Ground state of 15 particles with the Riesz repulsion 1/r² on a ring torus

15 identical classical particles lie on the torus (ρ − 3)² + z² = 1 (ρ is the distance from the z axis). Each of the 105 pairs adds v = 1/r², with r the straight-line distance. Enclose the lowest energy E₀ over all configurations.

Bounds are rounded outwards (lower ones down, upper ones up) after allowing for numerical error, which can move even a round value. Gaps come from the printed bounds.

The tangent in r² at r = 5.86 gives v ≥ 0.058241 − 0.00084803r² (rounded outwards). All points lie in a ball of squared radius 16, so Σ_pairs r² ≤ 3600, and E₀ ≥ 3.06. A regular 15-gon at ρ = 4 has the distances 1.663, 3.254, 4.702, 5.945, 6.928, 7.608, 7.956. Unrounded, they give v = 0.3615, 0.09445, 0.04523, 0.02829, 0.02083, 0.01727, 0.01580, so E₀ ≤ 8.76.

The best of 600 numerical descents (point group C2), with its particles grouped by place on the meridian, and with distances and energies from the unrounded positions:
particles | ρ | z | azimuths φ (°) | nearest r | Σv within
7 | 3.32 to 3.75 | 0.66 to 0.95 | 0 73 126 173 221 270 317 | 2.07 to 2.22 | 1.1770
1 | 4 | 0 | 29 | 2.159 | 0
7 | 3.32 to 3.75 | −0.95 to −0.66 | 58 101 148 197 245 292 344 | 2.07 to 2.22 | 1.1770
Pairs between rows add 0.4632 (1 with 2), 3.8539 (1 with 3), 0.4632 (2 with 3). The total, verified and rounded up, gives E₀ ≤ 7.135.

Let K(x, x′) = Σ_m K_m(s, s′) cos m(φ − φ′), s being the place on the meridian. If each K_m is a positive semidefinite form in a few functions of s, then Σ_ij K, with i = j included, is a sum of squares. Subtracting it and sharing the one-body terms among the pairs gives E₀ ≥ 105 min [v − 2K(x, x′) + W(x) + W(x′)] with W = −K(x, x)/14. With functions adapted to the trial configuration above, a semidefinite program picks K at sampled positions, and the minimum is then bounded rigorously on small cells that cover all positions. Its dual, the relaxed optimum, is a pair distribution that no configuration need have. The table gives its (uncertified) particle count and mean z in zones cut midway between the rows above, omitting zones with under 0.01 and merging neighbours whose means nearly coincide. Gaps are relative to 15a|v′(a)| = 6.20, with a = 2.20 the median nearest distance.
functions for m = 0, 1, … | relaxed optimum | lower bound | gap | seconds
3 1 1 1 | 6.95 at 0.51, 8.05 at −0.46 | 5.27 | 30% | 5.0
4 3 2 1 1 | 3.17 at 0.61, 9.27 at −0.03, 2.56 at −0.66 | 6.149 | 16% | 5.8
6 5 3 3 2 2 1 | 7.44 at 0.76, 0.1 at −0.02, 7.46 at −0.76 | 6.950 | 3.0% | 7.2
8 7 5 5 5 3 3 2 2 1 | 7.49 at 0.83, 0.01 at −0.01, 7.5 at −0.83 | 7.084 | 0.82% | 10
10 9 9 7 7 7 5 5 4 3 3 2 1 1 | 7.5 at 0.83, 7.5 at −0.83 | 7.086 | 0.79% | 18

Of the best kernel's gap of 0.049 (with shares from unrounded values), 24% is the trial's Σ_ij K, led by m = 2 (6%) and m = 3 (6%). Passing from sampled positions to whole cells loses 5%, and the rest is pairs above the minimum.

In all, 7.086 ≤ E₀ ≤ 7.135, a gap of 0.79% against the tangent's 66%.